A renormalized lower bound for a spin-½ chain with XXZ, ZXX, XZ, ZX and YY terms

Each site n ∈ ℤ has a spin ½, with Pauli matrices Xₙ, Yₙ, Zₙ, and

H = Σₙ [−XₙXₙ₊₁Zₙ₊₂ − ZₙXₙ₊₁Xₙ₊₂ − 2 (XₙZₙ₊₁ + ZₙXₙ₊₁) − 1.5 YₙYₙ₊₁].

Bound the ground-state energy per site, e, by consistent marginals that a matrix-product tensor compresses.

Bounds are rounded outwards (lower ones down, upper ones up). Gaps come from the printed numbers.

Take the matrix-product state with A(↑) = [[7, −2], [2, 0]] and A(↓) = [[3, 4], [−4, 1]]. On the entries 11, 12, 22 of a symmetric M, its transfer map M → ΣAMAᵀ is [[58, −4, 20], [2, −17, 4], [20, −8, 1]], with leading eigenvalue 64.08. Contracting with the left and right fixed points [[0.762, −0.031], [−0.031, 0.238]] and [[0.762, 0.031], [0.031, 0.238]] (shown rounded) gives ⟨XₙXₙ₊₁Zₙ₊₂⟩ = 0.36985, ⟨ZₙXₙ₊₁Xₙ₊₂⟩ = 0.36985, ⟨XₙZₙ₊₁⟩ = 0.57981, ⟨ZₙXₙ₊₁⟩ = 0.57981 and ⟨YₙYₙ₊₁⟩ = 0.52507, so e ≤ −3.8465. Bond dimension χ = 32 gives e ≤ −3.88767. The best product state found has −2.72847, which puts the correlation energy at about 1.15920. Gaps to −3.88767, in brackets below, are fractions of that.

Minimizing the energy over density matrices of a window whose left and right marginals agree gives e ≥ −4.682 on 3 sites (69%), −4.010 on 4 (11%), −3.996 on 5 (9.3%), −3.907 on 6 (1.7%) and −3.907 on 7 (1.7%), the last in 3 s.

Beyond six sites, keep only ω = (1⊗W⊗1)ρ(1⊗W⊗1)ᵀ, of side 4χ², where W sends the inner spins to the product of their matrices: ↑↑ → [[45, −14], [14, −4]], ↑↓ → [[29, 26], [6, 8]], ↓↑ → [[29, −6], [−26, 8]], ↓↓ → [[−7, 16], [−16, −15]], and so on. If R and L multiply in one more spin's matrix on the right and on the left, the next length's ω′ ⪰ 0 has tr_right ω′ = (1⊗R)ω(1⊗R)ᵀ and tr_left ω′ = (L⊗1)ω(L⊗1)ᵀ. The true state meets all these conditions whatever the tensor, so each entry below is a lower bound on e. A column ends when it stalls, closes the gap or grows costly.

sites | side of ρ | the tensor above | a χ = 3 tensor with energy −3.8829 | a χ = 4 tensor with energy −3.8861
8 | 256 | −3.8953 (0.66%), 0.3 s | −3.8915 (0.33%), 0.9 s | −3.8910 (0.29%), 4 s
12 | 4096 | −3.8932 (0.48%), 0.5 s | −3.8895 (0.16%), 2 s | −3.88844 (0.066%), 17 s
16 | 65536 | −3.8932 (0.48%), 0.7 s | −3.8893 (0.14%), 4 s | −3.88808 (0.035%), 30 s
24 | 2²⁴ | not run | −3.88921 (0.13%), 6 s | −3.88807 (0.035%), 65 s

Compression leaves a gap of 0.00040 at best in this table, 48 times smaller than the 0.01933 of seven full sites. A random χ = 2 tensor gives −3.902 (1.2%) on 12 sites. Altogether −3.88807 ≤ e ≤ −3.88767. The lower bound comes from the table's entry for 24 sites and χ = 4, and the upper from the state with χ = 32, by separate certificates that are not printed.

uncertified mean | optimum on 24 sites, χ = 4 | a trial state of large χ
XₙXₙ₊₁Zₙ₊₂ | 0.3918 | 0.3915
ZₙXₙ₊₁Xₙ₊₂ | 0.3918 | 0.3915
XₙZₙ₊₁ | 0.5830 | 0.5832
ZₙXₙ₊₁ | 0.5830 | 0.5832
YₙYₙ₊₁ | 0.5150 | 0.5145